3-state Potts model on the edge-centred cubic lattice, with J₁, J₂ and J₃

The infinite edge-centred cubic lattice consists of the integer points (x, y, z) with no odd coordinate (type A) or one (type B), with metric R² = x² + y² + z². Each site has one of 3 colours s, and H = Σ J δ(sᵢ, sⱼ), counting each pair once, with couplings labelled by symmetry class.

class | R² | example | pairs per site
1 | 1 | (0,0,0) to (1,0,0), A–B | 3/2
2 | 2 | (1,0,0) to (0,1,0), B–B | 3
3 | 4 | (0,1,0) to (2,1,0), B–B, no site at its midpoint | 3/2

Bound the ground-state energy per site, E₀, for (J₁, J₂, J₃) = (−1, 1, 1), (−3, 1, 3) and (3, 2, 1).

With spatial averages P = ⟨δ(sᵢ, sⱼ)⟩, the energy per site is E = (3/2)J₁P₁ + 3J₂P₂ + (3/2)J₃P₃. An inequality that holds in every state of a small cluster can be averaged over all the cluster's symmetry images. That makes it a linear constraint on these moments in any configuration, periodic or not. Below, a, b, c, … are the values on a cluster's sites, in order, and brackets give the classes of their pairs. Each step adds a constraint that the last optimum violates, and minimizes E again. The steps were picked from a wider search, with the final certificate known.

For (−1, 1, 1), E = −(3/2)P₁ + 3P₂ + (3/2)P₃. Term by term, E ≥ −3/2 at the moments (P₁, P₂, P₃) = (1, 0, 0).
On the right triangle a (0,0,0), b (1,0,0), c (0,1,0) [ab, ac in class 1; bc in 2], weights −1, 1, 1 give ⟨Σ N²⟩ = 3 − 4P₁ + 2P₂ ≥ 1, or L₁ = 1 − 2P₁ + P₂ ≥ 0. Here N is the total weight of the sites of one colour, and 3 integers with a given sum have the least Σ N² when as equal as possible. It was −1 at the last optimum; now linear programming gives E ≥ −3/4 at (1/2, 0, 0).
On the square a (1,0,0), b (0,1,0), c (2,1,0), d (1,2,0) [ab, ac, bd, cd in 2; ad, bc in 3], unit weights give ⟨Σ N²⟩ = 4 + 8P₂ + 4P₃ ≥ 4+1+1, or L₂ = −1 + 4P₂ + 2P₃ ≥ 0. It was −1; now E ≥ −3/16 at (5/8, 1/4, 0).
On the tetrahedron a (0,0,0), b (1,0,0), c (0,1,0), d (0,0,1) [ab, ac, ad in 1; bc, bd, cd in 2], weights −1, 1, 1, 1 give ⟨Σ N²⟩ = 4 − 6P₁ + 6P₂ ≥ 1+1, or L₃ = 1 − 3P₁ + 3P₂ ≥ 0. It was −1/8; now E ≥ −1/8 at (7/12, 1/4, 0).
The certificate is E + 1/8 = (3/8)L₂ + (1/2)L₃ + (3/4)P₃, in which no term is negative. From above, a search of periodic cells suggests colour 1 at (0,0,0), (0,1,0), (0,3,0), (0,0,1), (0,0,3); colour 2 at (1,0,0), (2,0,0), (3,0,0), (2,1,0), (0,1,2); otherwise colour 3, with periods (2,2,2), (2,−2,2), (−2,2,2) (16-site cell). Per cell 14 of 24, 12 of 48 and 0 of 24 pairs are alike, which matches the optimum, so E₀ = −1/8.
Relative to the ordering energy (a uniformly random configuration’s energy minus this one’s), 1 + 1/8 = 9/8, the gap went 122%, 56%, 5.6%, 0, and dropping one constraint reopens it to 33% (L₂) or 5.6% (L₃). For general couplings the multipliers are (3J₁ + 6J₂)/8 on L₂, −J₁/2 on L₃ and (6J₃ − 3J₁ − 6J₂)/4 on P₃. Varying J₂ alone, the proof holds for 1/2 ≤ J₂ ≤ 3/2. Below 1/2 the structure is beaten by colour 1 at (1,0,0), (3,0,0); colour 2 at (0,0,0), (0,1,0), (0,3,0), (0,0,1), (0,0,3); otherwise colour 3, with periods (2,2,2), (2,−2,2), (−2,2,2) (16-site cell), with moments (2/3, 1/3, 0).

For (−3, 1, 3), E = −(9/2)P₁ + 3P₂ + (9/2)P₃. With L₁ to L₃, E ≥ −2 at (2/3, 1/3, 0).
The certificate is E + 2 = (3/2)L₁ + (1/2)L₃ + (9/2)P₃. Take colour 1 at (1,0,0), (3,0,0); colour 2 at (0,0,0), (0,1,0), (0,3,0), (0,0,1), (0,0,3); otherwise colour 3, with periods (2,2,2), (2,−2,2), (−2,2,2) (16-site cell). Per cell 16 of 24, 16 of 48 and 0 of 24 pairs are alike, which matches the optimum, so E₀ = −2.
Relative to the ordering energy, 1 + 2 = 3, dropping one constraint reopens the gap to 17% (L₁) or 2.1% (L₃). The simpler choice of colour 1 where x + y − z ≡ 0, 2 mod 4; colour 2 for 1; otherwise colour 3 (8-site cell) has moments (0, 1/2, 0), so the certificate's nonzero terms are L₁ = 3/2 and L₃ = 5/2, and it lies (3/2)·(3/2) + (1/2)·(5/2) = 7/2 above the lower bound.

For (3, 2, 1), E = (9/2)P₁ + 6P₂ + (3/2)P₃. With L₁ to L₃, E ≥ 3/4 at (0, 0, 1/2).
On the sites of L₃, unit weights give ⟨Σ N²⟩ = 4 + 6P₁ + 6P₂ ≥ 4+1+1, or L₄ = −1 + 3P₁ + 3P₂ ≥ 0. It was −1; now E ≥ 15/8 at (1/12, 1/4, 0).
The certificate is E − 15/8 = (3/8)L₂ + (3/2)L₄ + (3/4)P₃. Take colour 1 at (0,0,0), (2,1,0), (1,2,0), (1,0,2), (0,1,2); colour 2 at (1,0,0), (3,0,0), (0,2,0), (0,0,1), (0,0,3); otherwise colour 3, with periods (2,2,2), (2,−2,2), (−2,2,2) (16-site cell). Per cell 2 of 24, 12 of 48 and 0 of 24 pairs are alike, which matches the optimum, so E₀ = 15/8.
Relative to the ordering energy, 4 − 15/8 = 17/8, the gap went 53%, 0, and dropping one constraint reopens it to 18% (L₂) or 53% (L₄). In this structure (0,2,2) and its periodic copies can each change at no cost, and no two share a term, so the residual entropy is at least (1/16) ln 3 per site.

The searches whose results were kept took 0.3 s.